Can one electron bind four equal nuclei as an irregular planar cluster? Bounding the critical charge with a few certificates

An electron moves around these fixed nuclei, whose positions in bohr are R times these (x, y, z):
  1: charge 1 at (−1, 0.2, 0)
  2: charge 1 at (−0.1, 0, 0)
  3: charge 1 at (0.4, −0.9, 0)
  4: charge 1 at (0.7, 0.7, 0)
E(R) is the ground-state energy. In atomic units, without the constant repulsion between the nuclei, H = −∇²/2 + V, where V is the sum over the nuclei of −(charge)/(distance from the nucleus). Write Δ for ∇².

The nuclei repel with an energy C/R, where C, the sum of their inverse distances at R = 1, is just over 4.736. If every nucleus has charge Z ≤ 2 instead, and all distances are divided by Z, the total energy is Z²(E(R) + ZC/R). An atom and bare nuclei far apart have −Z²/2. So the shape is bound only if
  ZC < −R(E(R) + 1/2).
Variational calculations with many Gaussians find the right side largest near R = 3.1, where E ≈ −1.4861 makes it 3.057 (computed). So the condition can be met up to about Z = 0.645. The task is to prove, without a basis set, that the right side is at most K = 3.15 for every R up to 10.

A few values of R are enough. With lengths in units of R, R²H is the kinetic energy plus R times a fixed potential, so R²E(R) is a minimum of linear functions of R. It is therefore concave, and lies above its chords. It is 0 at R = 0. The claim is that it lies above the parabola −R²/2 − KR. If a proved bound E ≥ e puts it above by a margin
  m = R²(1/2 + e) + KR,
call √(2m) that point's radius. The chord between two points R₁ < R₂ stays above the parabola if R₂ − R₁ is at most the sum of their radii, since the tangent from each point touches the parabola one radius away. So it is enough to cover the range from 0 to 10 with intervals of these radii, the last of them centred at 10 or beyond.

The local energy of φ = exp(−S) is
  W = Hφ/φ = V + ΔS/2 − |∇S|²/2.
For any state ψ, integration by parts gives ⟨ψ|H − W|ψ⟩ = ∫|∇ψ − ψ∇φ/φ|²/2 ≥ 0, so E ≥ inf W (Barta's inequality). Here S must be finite inside the region. It may have cusps, but no kink across a surface, which would add a delta function to W. “Proved” means that W ≥ the bound was verified for all configurations by interval arithmetic on boxes, with 1/r as a coordinate far away, and with each pole bounded through its coefficient. Proved bounds on E, and their radii, are rounded down.

Terms that are alike share a coefficient, and are written as sums:
  Σ is over all the nuclei
  Σ_A is over nucleus 1
  Σ_B is over nucleus 2
  Σ_C is over nucleus 3
  Σ_D is over nucleus 4
  Σ_K is over the pair (1, 2), 0.92R apart
  Σ_L is over the pair (2, 3), 1.0R apart
  Σ_M is over the pair (2, 4), 1.1R apart
Inside a sum, a is the electron's distance from the first nucleus and b from the second. So |∇a| = 1 and Δa = 2/a, and c = ∇a·∇b is the cosine of the angle between the directions to the two nuclei. Also r² = x² + y² + z².

Each new term in S comes from a scan of simple ones, with constants sized from the charges and the variational calculation at that R. Every candidate in turn is added, with all the coefficients roughly optimized, and one is picked by how much of the gap to the computed E it closes, with a penalty for its length. The other candidates shown are sampled afterwards, favouring those that gain, but leaving out any that beat it or nearly tie.

Round 1. Try R = 1. There E ≈ −3.13 (computed), which would allow a radius of 1.0. With only the terms Σ_A(a), Σ_B(a), Σ_C(a) and Σ_D(a), S loses too much of the margin. Try about 70 candidates for another term, including these:
  term | best bound | radius
  ln(Σ_A(exp(−1.2a)) + 2 Σ_B(exp(−1.2a)) + Σ_C(exp(−1.2a)) + Σ_D(exp(−1.2a))) | −3.20 | 0.95
  ln(0.7 Σ_A(exp(−a)) + Σ_B(exp(−a)) + Σ_C(exp(−a)) + Σ_D(exp(−a))) | −3.28 | 0.86
Keep ln(Σ_A(exp(−1.2a)) + 2 Σ_B(exp(−1.2a)) + Σ_C(exp(−1.2a)) + Σ_D(exp(−1.2a))).
With S = 0.23 Σ_A(a) − 0.004 Σ_B(a) + 0.2 Σ_C(a) + 0.2 Σ_D(a) − 1.3 ln(Σ_A(exp(−1.2a)) + 2 Σ_B(exp(−1.2a)) + Σ_C(exp(−1.2a)) + Σ_D(exp(−1.2a))), E ≥ −3.21 is proved.
So m = 1²(1/2 − 3.21) + 3.15×1 ≈ 0.440, and the radius is at least 0.93, which reaches from 0.07 to 1.93. That leaves a hole between 0 and 0.07.

Round 2. Try R = 0.04, inside the hole. There E ≈ −7.84 (computed), which would allow a radius of 0.48.
With S = −0.9 Σ_B(a) + 0.04 Σ_C(a) + 0.04 Σ_D(a) − 4 ln(Σ_A(exp(−1.2a)) + 2 Σ_B(exp(−1.2a)) + Σ_C(exp(−1.2a)) + Σ_D(exp(−1.2a))), E ≥ −8 is proved.
So m = 0.04²(1/2 − 8) + 3.15×0.04 ≈ 0.114, and the radius is at least 0.47, which reaches from 0 to 0.51. The intervals now reach R = 1.93.

Round 3. Step beyond the intervals by about the last radius, and try R = 2.3. There E ≈ −1.817 (computed), which would allow a radius of 0.75. The terms so far give at best −1.878 (computed), which loses too much of the margin. Try about 260 candidates for another term, including these:
  term | best bound | radius
  Σ_C(ln(5 + a²)) | −1.877 | none
  ln(Σ_A(exp(−2a)) + 1.5 Σ_B(exp(−2a)) + Σ_C(exp(−2a)) + Σ_D(exp(−2a))) | −1.855 | 0.39
  Σ_L(ln(2 + (a − b)²)) | −1.875 | none
  Σ_A(1/(5 + a²)) | −1.874 | none
Keep ln(Σ_A(exp(−2a)) + 1.5 Σ_B(exp(−2a)) + Σ_C(exp(−2a)) + Σ_D(exp(−2a))). That is still too low, so try about 260 candidates for another term, including these:
  term | best bound | radius
  Σ_B(1/(0.5 + a²)) | −1.850 | 0.45
  ln(0.7 Σ_A(exp(−1.2a)) + Σ_B(exp(−1.2a)) + Σ_C(exp(−1.2a)) + Σ_D(exp(−1.2a))) | −1.849 | 0.47
  ln(Σ(1/(1 + a²))) | −1.851 | 0.44
Keep ln(0.7 Σ_A(exp(−1.2a)) + Σ_B(exp(−1.2a)) + Σ_C(exp(−1.2a)) + Σ_D(exp(−1.2a))). That is still too low, so try about 220 candidates for another term, including these:
  term | best bound | radius
  Σ_B(ln(0.5 + a²)) | −1.843 | 0.53
  Σ_K(ln(a² + b²)) | −1.847 | 0.49
  xy/√(0.5 + r²) | −1.849 | 0.47
  Σ_M(1/(2 + ab)) | −1.845 | 0.51
Keep Σ_B(ln(0.5 + a²)).
With S = 0.2 Σ_A(a) + 0.055 Σ_B(a) + 0.181 Σ_C(a) + 0.17 Σ_D(a) − 1.2 ln(Σ_A(exp(−1.2a)) + 2 Σ_B(exp(−1.2a)) + Σ_C(exp(−1.2a)) + Σ_D(exp(−1.2a))) + 0.1 ln(Σ_A(exp(−2a)) + 1.5 Σ_B(exp(−2a)) + Σ_C(exp(−2a)) + Σ_D(exp(−2a))) + 0.16 ln(0.7 Σ_A(exp(−1.2a)) + Σ_B(exp(−1.2a)) + Σ_C(exp(−1.2a)) + Σ_D(exp(−1.2a))) − 0.02 Σ_B(ln(0.5 + a²)), E ≥ −1.846 is proved.
So m = 2.3²(1/2 − 1.846) + 3.15×2.3 ≈ 0.1247, and the radius is at least 0.49, which reaches from 1.81 to 2.79. The intervals now reach R = 2.79.

Round 4. Step beyond the intervals by about the last radius, and try R = 3.2. There E ≈ −1.455 (computed), which would allow a radius of 0.78. The terms so far give at best −1.490 (computed), which loses too much of the margin. Try about 220 candidates for another term, including these:
  term | best bound | radius
  ln(Σ_A(exp(−0.5a)) + Σ_B(exp(−0.5a)) + Σ_C(exp(−0.5a)) + 0.7 Σ_D(exp(−0.5a))) | −1.483 | 0.17
  1/Σ(1/(3 + a)) | −1.484 | 0.088
  Σ_M(ab/(0.5 + a + b)) | −1.487 | none
Keep ln(Σ_A(exp(−0.5a)) + Σ_B(exp(−0.5a)) + Σ_C(exp(−0.5a)) + 0.7 Σ_D(exp(−0.5a))). That is still too low, so try about 200 candidates for another term, including these:
  term | best bound | radius
  1/(2 + r²) | −1.4806 | 0.28
  1/Σ(a) | −1.4809 | 0.27
  Σ_M((a − b)³) | −1.4823 | 0.21
Keep 1/(2 + r²). That is still too low, so try about 210 candidates for another term, including these:
  term | best bound | radius
  Σ_K(1/(a + b)) | −1.4786 | 0.34
  Σ_L(1/(a + b)) | −1.4804 | 0.29
  Σ_B(1/(5 + a²)) | −1.4796 | 0.31
  y²/√(0.5 + r²) | −1.4805 | 0.28
Keep Σ_K(1/(a + b)). That still loses over half of the margin, but S has reached its limit of 11 terms.
With S = 0.118 Σ_A(a) + 0.1 Σ_B(a) + 0.1 Σ_C(a) + 0.104 Σ_D(a) − 0.995 ln(Σ_A(exp(−1.2a)) + 2 Σ_B(exp(−1.2a)) + Σ_C(exp(−1.2a)) + Σ_D(exp(−1.2a))) + 0.1 ln(Σ_A(exp(−2a)) + 1.5 Σ_B(exp(−2a)) + Σ_C(exp(−2a)) + Σ_D(exp(−2a))) + 0.18 ln(0.7 Σ_A(exp(−1.2a)) + Σ_B(exp(−1.2a)) + Σ_C(exp(−1.2a)) + Σ_D(exp(−1.2a))) − 0.5 ln(Σ_A(exp(−0.5a)) + Σ_B(exp(−0.5a)) + Σ_C(exp(−0.5a)) + 0.7 Σ_D(exp(−0.5a))) + 0.1/(2 + r²) + 0.1 Σ_K(1/(a + b)), E ≥ −1.481 is proved. (The coefficient of Σ_B(ln(0.5 + a²)) has rounded to 0, so that term is dropped.)
So m = 3.2²(1/2 − 1.481) + 3.15×3.2 ≈ 0.0346, and the radius is at least 0.26, which reaches from 2.94 to 3.46. That leaves a hole between 2.79 and 2.94.

Round 5. Try R = 2.87, inside the hole. There E ≈ −1.565 (computed), which would allow a radius of 0.73. The terms so far lose over half of the margin, but a new term, picked from about 210 candidates, gains too little to keep.
With S = 0.142 Σ_A(a) + 0.088 Σ_B(a) + 0.123 Σ_C(a) + 0.125 Σ_D(a) − 1.05 ln(Σ_A(exp(−1.2a)) + 2 Σ_B(exp(−1.2a)) + Σ_C(exp(−1.2a)) + Σ_D(exp(−1.2a))) + 0.1 ln(Σ_A(exp(−2a)) + 1.5 Σ_B(exp(−2a)) + Σ_C(exp(−2a)) + Σ_D(exp(−2a))) + 0.18 ln(0.7 Σ_A(exp(−1.2a)) + Σ_B(exp(−1.2a)) + Σ_C(exp(−1.2a)) + Σ_D(exp(−1.2a))) − 0.4 ln(Σ_A(exp(−0.5a)) + Σ_B(exp(−0.5a)) + Σ_C(exp(−0.5a)) + 0.7 Σ_D(exp(−0.5a))) + 0.12/(2 + r²) + 0.08 Σ_K(1/(a + b)), E ≥ −1.589 is proved.
So m = 2.87²(1/2 − 1.589) + 3.15×2.87 ≈ 0.0705, and the radius is at least 0.37, which reaches from 2.5 to 3.24. The intervals now reach R = 3.46.

Round 6. Step beyond the intervals by about the last radius, and try R = 3.8. There E ≈ −1.302 (computed), which would allow a radius of 0.88. The terms so far give at best −1.3263 (computed), which loses too much of the margin. Try about 220 candidates for another term, including these:
  term | best bound | radius
  ln(Σ(1/(5 + a)⁴)) | −1.3262 | 0.28
  1/Σ(a) | −1.3246 | 0.35
  y²/(2 + r²)² | −1.3251 | 0.33
Keep 1/Σ(a). That still loses over half of the margin, but S has reached its limit of 11 terms.
With S = 0.09 Σ_A(a) + 0.128 Σ_B(a) + 0.082 Σ_C(a) + 0.087 Σ_D(a) − 0.86 ln(Σ_A(exp(−1.2a)) + 2 Σ_B(exp(−1.2a)) + Σ_C(exp(−1.2a)) + Σ_D(exp(−1.2a))) + 0.07 ln(Σ_A(exp(−2a)) + 1.5 Σ_B(exp(−2a)) + Σ_C(exp(−2a)) + Σ_D(exp(−2a))) + 0.2 ln(0.7 Σ_A(exp(−1.2a)) + Σ_B(exp(−1.2a)) + Σ_C(exp(−1.2a)) + Σ_D(exp(−1.2a))) − 0.8 ln(Σ_A(exp(−0.5a)) + Σ_B(exp(−0.5a)) + Σ_C(exp(−0.5a)) + 0.7 Σ_D(exp(−0.5a))) + 0.05/(2 + r²) + 0.1 Σ_K(1/(a + b)) + 5/Σ(a), E ≥ −1.327 is proved.
So m = 3.8²(1/2 − 1.327) + 3.15×3.8 ≈ 0.0281, and the radius is at least 0.23, which reaches from 3.57 to 4.03. That leaves a hole between 3.46 and 3.57.

Round 7. Try R = 3.5, inside the hole. There E ≈ −1.372 (computed), which would allow a radius of 0.83. The terms so far lose over half of the margin, but S has reached its limit of 11 terms.
With S = 0.105 Σ_A(a) + 0.114 Σ_B(a) + 0.093 Σ_C(a) + 0.098 Σ_D(a) − 0.92 ln(Σ_A(exp(−1.2a)) + 2 Σ_B(exp(−1.2a)) + Σ_C(exp(−1.2a)) + Σ_D(exp(−1.2a))) + 0.08 ln(Σ_A(exp(−2a)) + 1.5 Σ_B(exp(−2a)) + Σ_C(exp(−2a)) + Σ_D(exp(−2a))) + 0.2 ln(0.7 Σ_A(exp(−1.2a)) + Σ_B(exp(−1.2a)) + Σ_C(exp(−1.2a)) + Σ_D(exp(−1.2a))) − 0.7 ln(Σ_A(exp(−0.5a)) + Σ_B(exp(−0.5a)) + Σ_C(exp(−0.5a)) + 0.7 Σ_D(exp(−0.5a))) + 0.07/(2 + r²) + 0.1 Σ_K(1/(a + b)) + 3/Σ(a), E ≥ −1.397 is proved.
So m = 3.5²(1/2 − 1.397) + 3.15×3.5 ≈ 0.0368, and the radius is at least 0.27, which reaches from 3.23 to 3.77. The intervals now reach R = 4.03.

Round 8. Step beyond the intervals by about the last radius, and try R = 4.3. There E ≈ −1.206 (computed), which would allow a radius of 0.99. The terms so far lose over half of the margin, but S has reached its limit of 11 terms.
With S = 0.084 Σ_A(a) + 0.128 Σ_B(a) + 0.073 Σ_C(a) + 0.08 Σ_D(a) − 0.88 ln(Σ_A(exp(−1.2a)) + 2 Σ_B(exp(−1.2a)) + Σ_C(exp(−1.2a)) + Σ_D(exp(−1.2a))) + 0.09 ln(Σ_A(exp(−2a)) + 1.5 Σ_B(exp(−2a)) + Σ_C(exp(−2a)) + Σ_D(exp(−2a))) + 0.2 ln(0.7 Σ_A(exp(−1.2a)) + Σ_B(exp(−1.2a)) + Σ_C(exp(−1.2a)) + Σ_D(exp(−1.2a))) − 0.8 ln(Σ_A(exp(−0.5a)) + Σ_B(exp(−0.5a)) + Σ_C(exp(−0.5a)) + 0.7 Σ_D(exp(−0.5a))) + 0.04/(2 + r²) + 0.2 Σ_K(1/(a + b)) + 7/Σ(a), E ≥ −1.229 is proved.
So m = 4.3²(1/2 − 1.229) + 3.15×4.3 ≈ 0.0658, and the radius is at least 0.36, which reaches from 3.94 to 4.66. The intervals now reach R = 4.66.

Round 9. Step beyond the intervals by about the last radius, and try R = 5. There E ≈ −1.104 (computed), which would allow a radius of 1.1. The terms so far lose over half of the margin, but S has reached its limit of 11 terms.
With S = 0.08 Σ_A(a) + 0.112 Σ_B(a) + 0.07 Σ_C(a) + 0.074 Σ_D(a) − 0.89 ln(Σ_A(exp(−1.2a)) + 2 Σ_B(exp(−1.2a)) + Σ_C(exp(−1.2a)) + Σ_D(exp(−1.2a))) + 0.1 ln(Σ_A(exp(−2a)) + 1.5 Σ_B(exp(−2a)) + Σ_C(exp(−2a)) + Σ_D(exp(−2a))) + 0.19 ln(0.7 Σ_A(exp(−1.2a)) + Σ_B(exp(−1.2a)) + Σ_C(exp(−1.2a)) + Σ_D(exp(−1.2a))) − 0.74 ln(Σ_A(exp(−0.5a)) + Σ_B(exp(−0.5a)) + Σ_C(exp(−0.5a)) + 0.7 Σ_D(exp(−0.5a))) + 0.02/(2 + r²) + 0.2 Σ_K(1/(a + b)) + 9/Σ(a), E ≥ −1.123 is proved.
So m = 5²(1/2 − 1.123) + 3.15×5 ≈ 0.175, and the radius is at least 0.59, which reaches from 4.41 to 5.59. The intervals now reach R = 5.59.

Round 10. Step beyond the intervals by about the last radius, and try R = 6.1. There E ≈ −0.993 (computed), which would allow a radius of 1.3.
With S = 0.062 Σ_A(a) + 0.104 Σ_B(a) + 0.06 Σ_C(a) + 0.06 Σ_D(a) − 0.81 ln(Σ_A(exp(−1.2a)) + 2 Σ_B(exp(−1.2a)) + Σ_C(exp(−1.2a)) + Σ_D(exp(−1.2a))) + 0.1 ln(Σ_A(exp(−2a)) + 1.5 Σ_B(exp(−2a)) + Σ_C(exp(−2a)) + Σ_D(exp(−2a))) + 0.1 ln(0.7 Σ_A(exp(−1.2a)) + Σ_B(exp(−1.2a)) + Σ_C(exp(−1.2a)) + Σ_D(exp(−1.2a))) − 0.67 ln(Σ_A(exp(−0.5a)) + Σ_B(exp(−0.5a)) + Σ_C(exp(−0.5a)) + 0.7 Σ_D(exp(−0.5a))) + 0.008/(2 + r²) + 0.1 Σ_K(1/(a + b)) + 15/Σ(a), E ≥ −1.005 is proved.
So m = 6.1²(1/2 − 1.005) + 3.15×6.1 ≈ 0.424, and the radius is at least 0.92, which reaches from 5.18 to 7.02. The intervals now reach R = 7.02.

Round 11. Step beyond the intervals by about the last radius, and try R = 7.8. There E ≈ −0.8844 (computed), which would allow a radius of 1.5.
With S = 0.055 Σ_A(a) + 0.081 Σ_B(a) + 0.05 Σ_C(a) + 0.05 Σ_D(a) − 0.725 ln(Σ_A(exp(−1.2a)) + 2 Σ_B(exp(−1.2a)) + Σ_C(exp(−1.2a)) + Σ_D(exp(−1.2a))) + 0.09 ln(Σ_A(exp(−2a)) + 1.5 Σ_B(exp(−2a)) + Σ_C(exp(−2a)) + Σ_D(exp(−2a))) + 0.02 ln(0.7 Σ_A(exp(−1.2a)) + Σ_B(exp(−1.2a)) + Σ_C(exp(−1.2a)) + Σ_D(exp(−1.2a))) − 0.62 ln(Σ_A(exp(−0.5a)) + Σ_B(exp(−0.5a)) + Σ_C(exp(−0.5a)) + 0.7 Σ_D(exp(−0.5a))) + 0.2 Σ_K(1/(a + b)) + 20/Σ(a), E ≥ −0.8896 is proved.
So m = 7.8²(1/2 − 0.8896) + 3.15×7.8 ≈ 0.867, and the radius is at least 1.31, which reaches from 6.49 to 9.11. The intervals now reach R = 9.11.

Round 12. The end of the range needs a certificate of its own, so try R = 10. There E ≈ −0.7997 (computed), which would allow a radius of 1.7.
With S = 0.033 Σ_A(a) + 0.039 Σ_B(a) + 0.032 Σ_C(a) + 0.032 Σ_D(a) − 0.39 ln(Σ_A(exp(−1.2a)) + 2 Σ_B(exp(−1.2a)) + Σ_C(exp(−1.2a)) + Σ_D(exp(−1.2a))) + 0.07 ln(Σ_A(exp(−2a)) + 1.5 Σ_B(exp(−2a)) + Σ_C(exp(−2a)) + Σ_D(exp(−2a))) − 0.3 ln(0.7 Σ_A(exp(−1.2a)) + Σ_B(exp(−1.2a)) + Σ_C(exp(−1.2a)) + Σ_D(exp(−1.2a))) − 0.6 ln(Σ_A(exp(−0.5a)) + Σ_B(exp(−0.5a)) + Σ_C(exp(−0.5a)) + 0.7 Σ_D(exp(−0.5a))) − 0.1 Σ_K(1/(a + b)) + 20/Σ(a), E ≥ −0.8023 is proved.
So m = 10²(1/2 − 0.8023) + 3.15×10 ≈ 1.27, and the radius is at least 1.59, which reaches from 8.41 to 11.59. The intervals now reach R = 11.59.

These 12 certificates prove E(R) ≥ −1/2 − 3.15/R for all R ≤ 10. So at none of those sizes can one electron bind this shape if 0.666 ≤ Z ≤ 2, where the lower end is just over K/C. In particular, H₄³⁺ is not bound in this shape at any of these sizes.